Casimir bounds for Cr₁₀V₆ as an open chain of 16

Sites 1, 2, 4, 6, 7, 10, 11, 13, 15, 16 are Cr³⁺ (s = 3/2); sites 3, 5, 8, 9, 12, 14 are V⁴⁺ (s = 1/2). H = Σ J Sᵢ·Sⱼ over 15 bonds (model values, cm⁻¹):
J = 30 on 2–3, 3–4, 13–14, 14–15
J = 20 on 4–5, 5–6, 7–8, 8–9, 9–10, 11–12, 12–13
J = 8 on 1–2, 6–7, 10–11, 15–16
Bound E₀, the lowest of its 6.7×10⁷ energies, by splitting H into solvable pieces.

Bounds are rounded outwards (lower ones down, upper ones up). Gaps, the slack and its shares come from the printed numbers.

If H is a sum of pieces, E₀ is at least the sum of their lowest eigenvalues. S(A) sums the spins on the sites A, so S(A)² = Σ s(s+1) + 2Σ Sᵢ·Sⱼ. Two such spins of sizes a and b, coupled to c (written a ⊗ b → c), have S(A)·S(B) = [c(c+1) − a(a+1) − b(b+1)]/2. Images are under (1 16)(2 15)(3 14)(4 13)(5 12)(6 11)(7 10)(8 9).

Minimizing each bond, E₀ ≥ −4×8×(3/2)×(3/2 + 1) − 4×30×(1/2)×(3/2 + 1) − 6×20×(1/2)×(3/2 + 1) − 20×(1/2)×(1/2 + 1) = −435. That would need S₂·S(1,3) = −3.75 − 1.25 = −5, below its minimum −4.5.

A star is a site with some of its neighbours. A linear program shares the couplings among stars:
  30 S₃·S(2,4) ≥ −30×(1/2)×(3 + 1) = −60; likewise S₁₄·S(13,15)
  20 S₅·S(4,6) ≥ −20×(1/2)×(3 + 1) = −40; likewise S₁₂·S(11,13)
  8 S₇·S(6,8) ≥ −8×(3/2)×(2 + 1) = −36; likewise S₁₀·S(9,11)
  10 S₈·S(7,9) ≥ −10×(1/2)×(2 + 1) = −15; likewise S₉·S(8,10)
  8 S₁·S₂ ≥ −8×(3/2)×(3/2 + 1) = −30; likewise S₁₅·S₁₆
  2 S₇·S₈ ≥ −2×(1/2)×(3/2 + 1) = −2.5; likewise S₉·S₁₀
Pairs in several pieces get their full J: 10 + 8 + 2 = 20 on 7–8; 2×10 = 20 on 8–9 (and pairs equivalent by symmetry). So E₀ ≥ −2×60 − 2×40 − 2×36 − 2×15 − 2×30 − 2×2.5 = −367.

Any state's mean energy bounds E₀ from above. A collinear state with 2, 4, 6, 8, 10, 12, 14, 16 down satisfies every bond and gives −4×22.5 − 4×18 − 6×15 − 5 = −257. In a coupled state Sᵢ acts as gᵢS(A) (projection theorem), with g = 1 at first. Joining A to B adds the energy K times the product S(A)·S(B), where K = Σ J gᵢgⱼ over the bonds between them:
  Align S(1,3) to 2: g = 1/4 for s = 1/2 and 3/4 for s = 3/2.
  Align S(13,15) to 3: g = 1/2.
  Align S(14,16) to 2: g = 1/4 for s = 1/2 and 3/4 for s = 3/2.
  S₇ with S₈, 3/2 ⊗ 1/2 → 1: product (2 − 3.75 − 0.75)/2 = −1.25, K = 20, energy −25; g scales by (3.75 − 1.25)/2 = 5/4 and −1/4.
  S₆ with S(7,8), 3/2 ⊗ 1 → 1/2: product (0.75 − 3.75 − 2)/2 = −2.5, K = 8×(5/4) = 10, energy −25; g scales by (3.75 − 2.5)/0.75 = 5/3 and −2/3.
  S₄ with S(6,7,8), 3/2 ⊗ 1/2 → 2: product (6 − 3.75 − 0.75)/2 = 0.75, K = 0, energy 0; g scales by (3.75 + 0.75)/6 = 3/4 and 1/4.
  S₉ with S₁₀, 1/2 ⊗ 3/2 → 1: product (2 − 0.75 − 3.75)/2 = −1.25, K = 20, energy −25; g scales by (0.75 − 1.25)/2 = −1/4 and 5/4.
  S(9,10) with S₁₂, 1 ⊗ 1/2 → 3/2: product (3.75 − 2 − 0.75)/2 = 0.5, K = 0, energy 0; g scales by (2 + 0.5)/3.75 = 2/3 and 1/3.
  S(4,6,7,8) with S₅, 2 ⊗ 1/2 → 3/2: product (3.75 − 6 − 0.75)/2 = −1.5, K = 20×(3/4) + 20×(5/12) = 70/3, energy −35; g scales by (6 − 1.5)/3.75 = 6/5 and −1/5.
  S(13,15) with S(14,16), 3 ⊗ 2 → 1: product (2 − 12 − 6)/2 = −8, K = 2×30×(1/4)×(1/2) + 8×(1/2)×(3/4) = 10.5, energy −84; g scales by (12 − 8)/2 = 2 and −1.
  S₂ with S(4…8), 3/2 ⊗ 3/2 → 3: product (12 − 3.75 − 3.75)/2 = 2.25, K = 0, energy 0; g scales by 1/2 and 1/2.
  S(1,3) with S(2,4…8), 2 ⊗ 3 → 1: product (2 − 6 − 12)/2 = −8, K = 8×(1/2)×(3/4) + 30×(1/4)×(1/2) + 30×(1/4)×(9/20) = 10.125, energy −81; g scales by (6 − 8)/2 = −1 and 2.
  S(1…8) with S(9,10,12), 1 ⊗ 3/2 → 5/2: product (8.75 − 2 − 3.75)/2 = 1.5, K = 20×(−1/6)×(1/20) = −1/6, energy −0.25; g scales by (2 + 1.5)/8.75 = 2/5 and 3/5.
  S(1…10,12) with S₁₁, 5/2 ⊗ 3/2 → 1: product (2 − 8.75 − 3.75)/2 = −5.25, K = 8×(1/2) + 20×(1/5) = 8, energy −42; g scales by (8.75 − 5.25)/2 = 7/4 and −3/4.
  S(1…12) with S(13,14,15,16), 1 ⊗ 1 → 0: product (0 − 2 − 2)/2 = −2, K = 20×(7/20) = 7, energy −14.
So E₀ ≤ −3×25 − 35 − 84 − 81 − 0.25 − 42 − 14 = −331.25, with S = 0.

method | certified E₀ | relative gap to −348.32
15 bonds | ≥ −435.00 | 25%
+ 14 stars | ≥ −367.00 | 5.4%
+ mixtures of S(A)², S(B)², S(A)·S(B) on pairs, ≤ 6 connected sites, stars or bicliques (0.2 s) | ≥ −367.00 | 5.4%
SDP, ⟨O†O⟩ ≥ 0 for O linear in the spins (64 moments, <0.1 s) | ≥ −537.50 | 54%
collinear | ≤ −257.00 | 26%
coupled | ≤ −331.25 | 4.9%
matrix-product state (52 multiplets kept, S = 0, 1 s) | ≤ −348.32 | 0

Uncertified ⟨Sᵢ·Sⱼ⟩, averaged over images, in the matrix-product state (coupled state in brackets): −3.36 (−3.00) on 1–2, −0.94 (−1.00) on 2–3, −1.00 (−0.95) on 3–4, −0.97 (−0.91) on 4–5, −0.94 (−0.84) on 5–6, −3.12 (−2.88) on 6–7, −1.17 (−1.25) on 7–8, −0.21 (−0.01) on 8–9. The last split's slack, −348.32 + 367 = 18.68, divides among its pieces by how far their means in that state (from unrounded correlations) exceed their minima:
piece | mean | minimum | share with images
8 S₁·S₂ | −26.9 | −30 | 33%
20 S₅·S(4,6) | −38.34 | −40 | 18%
30 S₃·S(2,4) | −58.35 | −60 | 18%
8 S₇·S(6,8) | −34.36 | −36 | 18%
10 S₈·S(7,9) | −13.88 | −15 | 12%
2 S₇·S₈ | −2.35 | −2.5 | 2%
Rounding makes the shares total 101%.